Order of two Bloch levels at k = (0, 0, 1) in a body-centred tetragonal lattice with space group I4₁/a

A particle in the infinite continuum has H = −∇² + V, with

V = 0.3 C₁ + 0.3 C₂
C₁ = cos x cos z + sin y sin z
C₂ = sin(2x + y) sin z − cos(x − 2y) cos z

The coordinates are the phases bᵢ·r of the conventional cell's reciprocal basis, so ∇² = ∂x² + ∂y² + 0.75∂z², with energies in units of ħ²b₁²/2m. Reciprocal vectors G = (h, j, l) have integer entries with h + j + l even, and |G|² = h² + j² + 0.75l².

At Bloch vector k = (0, 0, 1), sector A is even under (x, y, z) → (−x, −y, −z), and odd under (x, y + π, −z). Sector B is odd under (−y + π/2, x + π/2, −z + π/2). Bound their lowest levels, E_A and E_B, and Δ = E_B − E_A.

Bounds are rounded outwards (lower ones down, upper ones up). Percentages, and bounds on Δ for this V, come from the printed numbers.

Term by term V ≥ −(0.3×2 + 0.3×2) = −1.2, and subdividing the cell proves V ≥ v = −0.849.

Sector A has symmetrized waves of kinetic energy 1, 2.75, 2.75, …, of which 17 are needed.

function | kinetic energy t | mean square
f₁ = cos y | 1 | 1/2
f₂ = cos(x + y) cos z | 2.75 | 1/4
f₃ = cos(x − y) cos z | 2.75 | 1/4
f₄ = sin x sin 2z | 4 | 1/4
f₅ = cos y cos 2z | 4 | 1/4
f₆ = sin 2x sin z | 4.75 | 1/4
f₇ = sin 2y sin z | 4.75 | 1/4
f₈ = cos(2x + y) | 5 | 1/2
f₉ = cos(2x − y) | 5 | 1/2
f₁₀ = cos(2x + y) cos 2z | 8 | 1/4
f₁₁ = cos(2x − y) cos 2z | 8 | 1/4
f₁₂ = sin(x + 2y) sin 2z | 8 | 1/4
f₁₃ = sin(2x + 2y) sin z | 8.75 | 1/4
f₁₄ = cos 3y | 9 | 1/2
f₁₅ = cos(x − 3y) cos z | 10.75 | 1/4
f₁₆ = cos 3y cos 2z | 12 | 1/4
f₁₇ = sin(3x + 2y) sin 2z | 16 | 1/4

C₁f₁ = (1/2) f₂ + (1/2) f₃ + (1/2) f₇
C₂f₁ = −(1/2) f₃ + (1/2) f₆ + (1/2) f₁₃ − (1/2) f₁₅
Vf₁ = 0.15 f₂ + 0.15 f₆ + 0.15 f₇ + 0.15 f₁₃ − 0.15 f₁₅
C₁f₂ = (1/4) f₁ − (1/4) f₄ + (1/4) f₅ + (1/4) f₈ + (1/4) f₁₀ + (1/4) f₁₂
C₂f₂ = (1/4) f₄ − (1/4) f₉ − (1/4) f₁₁ − (1/4) f₁₄ − (1/4) f₁₆ + (1/4) f₁₇
Vf₂ = 0.075 f₁ + 0.075 f₅ + 0.075 f₈ − 0.075 f₉ + 0.075 f₁₀ − 0.075 f₁₁ + 0.075 f₁₂ − 0.075 f₁₄ − 0.075 f₁₆ + 0.075 f₁₇

So f₁ has energy θ = 1, and squared couplings (after normalization) w₂ = 0.15²/2 = 0.01125, w₆ = 0.15²/2 = 0.01125, w₇ = 0.15²/2 = 0.01125, w₁₃ = 0.15²/2 = 0.01125 and w₁₅ = 0.15²/2 = 0.01125. Orthogonal to f₁ and f₂, H ≥ t + v ≥ 2.75 − 0.849 = 1.901. So E = 0.9829 is a lower bound if the Schur complement of H − E on f₁ and f₂ is nonnegative. Each other function lowers that by at most the product of its couplings over t + v − E, which leaves 1/2 × [[a, b], [b, c]], with
a = 0.0171 − 0.0225/2.9181 − 0.01125/6.9181 − 0.01125/8.9181 ≥ 0.0065
c = 0.88355 − 0.0028125/2.1681 − 0.01125/3.1681 − 0.0084375/6.1681 − 0.005625/7.1681 − 0.0028125/10.1681 − 0.0028125/14.1681 ≥ 0.87607
b = 0.075
As a > 0 and ac ≥ b², E_A ≥ 0.9829. From above, f₁ + u f₂ has energy (1 + 0.15 u + 1.375 u²)/(1 + 0.5 u²), and u = −0.085 gives E_A ≤ 0.9936.

Sector B starts at t = 0.75, 1, 2.75, …, of which 13 are needed.

function | t | mean square
g₁ = cos z − sin z | 0.75 | 1
g₂ = cos x − sin y | 1 | 1
g₃ = sin(x + y) sin z + sin(x − y) cos z | 2.75 | 1/2
g₄ = sin(x + y) cos z + sin(x − y) sin z | 2.75 | 1/2
g₅ = cos x cos 2z + sin y cos 2z | 4 | 1/2
g₆ = cos x sin 2z − sin y sin 2z | 4 | 1/2
g₇ = cos 2x cos z + cos 2y sin z | 4.75 | 1/2
g₈ = cos 2x sin z + cos 2y cos z | 4.75 | 1/2
g₉ = sin(2x + y) + cos(x − 2y) | 5 | 1
g₁₀ = sin(2x + y) sin 2z + cos(x − 2y) sin 2z | 8 | 1/2
g₁₁ = sin(2x + y) cos 2z − cos(x − 2y) cos 2z | 8 | 1/2
g₁₂ = cos(2x + 2y) sin z − cos(2x − 2y) cos z | 8.75 | 1/2
g₁₃ = sin(3x + y) sin z − sin(x − 3y) cos z | 10.75 | 1/2

C₁g₁ = (1/2) g₂ + (1/2) g₅ − (1/2) g₆
C₂g₁ = −(1/2) g₉ + (1/2) g₁₀ + (1/2) g₁₁
Vg₁ = 0.15 g₂ + 0.15 g₅ − 0.15 g₆ − 0.15 g₉ + 0.15 g₁₀ + 0.15 g₁₁
C₁g₂ = (1/2) g₁ + (1/2) g₃ − (1/2) g₄ + (1/2) g₇
C₂g₂ = (1/2) g₃ − (1/2) g₈ + (1/2) g₁₂ + (1/2) g₁₃
Vg₂ = 0.15 g₁ + 0.3 g₃ − 0.15 g₄ + 0.15 g₇ − 0.15 g₈ + 0.15 g₁₂ + 0.15 g₁₃

Here θ = 0.75, and w₂ = 0.15² = 0.0225, w₅ = 0.15²/2 = 0.01125, w₆ = 0.15²/2 = 0.01125, w₉ = 0.15² = 0.0225, w₁₀ = 0.15²/2 = 0.01125 and w₁₁ = 0.15²/2 = 0.01125. Keeping g₁ and g₂, with E = 0.653 below 2.75 − 0.849:
a = 0.097 − 0.0225/2.498 − 0.0225/3.498 − 0.0225/6.498 ≥ 0.078
c = 0.347 − 0.05625/1.248 − 0.0225/3.248 − 0.01125/7.248 − 0.01125/9.248 ≥ 0.2922
b = 0.15
As a > 0 and ac ≥ b², E_B ≥ 0.653. From above, g₁ + u g₂ has energy (0.75 + 0.3 u + u²)/(1 + u²), and u = −0.47 gives E_B ≤ 0.680.

So far −0.3406 ≤ Δ ≤ −0.3029, which already puts B lower. Now let P project on a sector's n functions of least kinetic energy, listed above or not. Ritz's upper bound ignores the rest. Schur's lower bound keeps the couplings to them, but lowers V to −0.849 among them. Aronszajn's lowers W = V + 0.849 ≥ 0 to WP(PWP)⁻¹PW, and also bounds the second level, which Temple's inequality needs.

sector | n | Ritz (upper) | Schur | Aronszajn | Temple | (upper − best lower)/splitting | time
A | 1 | 1.000 | 0.977 | 0.977 | 0.937 | 7.1% | 4 ms
A | 3 | 0.994 | 0.982 | 0.983 | 0.967 | 3.4% | 4 ms
A | 7 | 0.9877 | 0.9847 | 0.9847 | 0.9745 | 0.92% | 4 ms
A | 17 | 0.9862 | 0.9848 | 0.9848 | 0.9796 | 0.43% | 6 ms
A | 42 | 0.9850022 | 0.9850004 | 0.9850004 | 0.9849846 | 0.00055% | 10 ms
B | 1 | 0.75 | 0.11 | 0.14 | −4.47 | 188% | 4 ms
B | 4 | 0.675 | 0.657 | 0.657 | 0.495 | 5.5% | 4 ms
B | 10 | 0.6636 | 0.6600 | 0.6600 | 0.5994 | 1.1% | 5 ms
B | 26 | 0.660397 | 0.660384 | 0.660384 | 0.659970 | 0.0040% | 8 ms
B | 63 | 0.66038559 | 0.66038545 | 0.66038545 | 0.66037682 | 4.3×10⁻⁵% | 15 ms

Hence −0.32461675 ≤ Δ ≤ −0.32461481, and B is lower. Among all the levels at this k (uncertified), E_A is shared by bands 3 and 4 and E_B is shared by bands 1 and 2.

First-order perturbation theory gives Δ = −0.25. Second order gives 1 − 0.01125/1.75 − 0.0225/3.75 − 0.01125/7.75 − 0.01125/9.75 ≈ 0.984966 for A, which is provably too low, by about 0.011% of |Δ|. For B it gives 0.75 − 0.0225/0.25 − 0.0225/3.25 − 0.0225/4.25 − 0.0225/7.25 ≈ 0.644679, which is provably too low, by about 4.8% of |Δ|.

With λV in place of V, the two unrounded second-order sums predict Δ ≈ −0.25 − 0.09029 λ².

λ | predicted | certified Δ
−1 | −0.340 | [−0.325, −0.324]
0.25 | −0.256 | [−0.256, −0.255]
0.5 | −0.273 | [−0.272, −0.271]
1 | −0.340 | [−0.325, −0.324]
2 | −0.611 | [−0.479, −0.478]
4 | −1.69 | [−0.877, −0.876]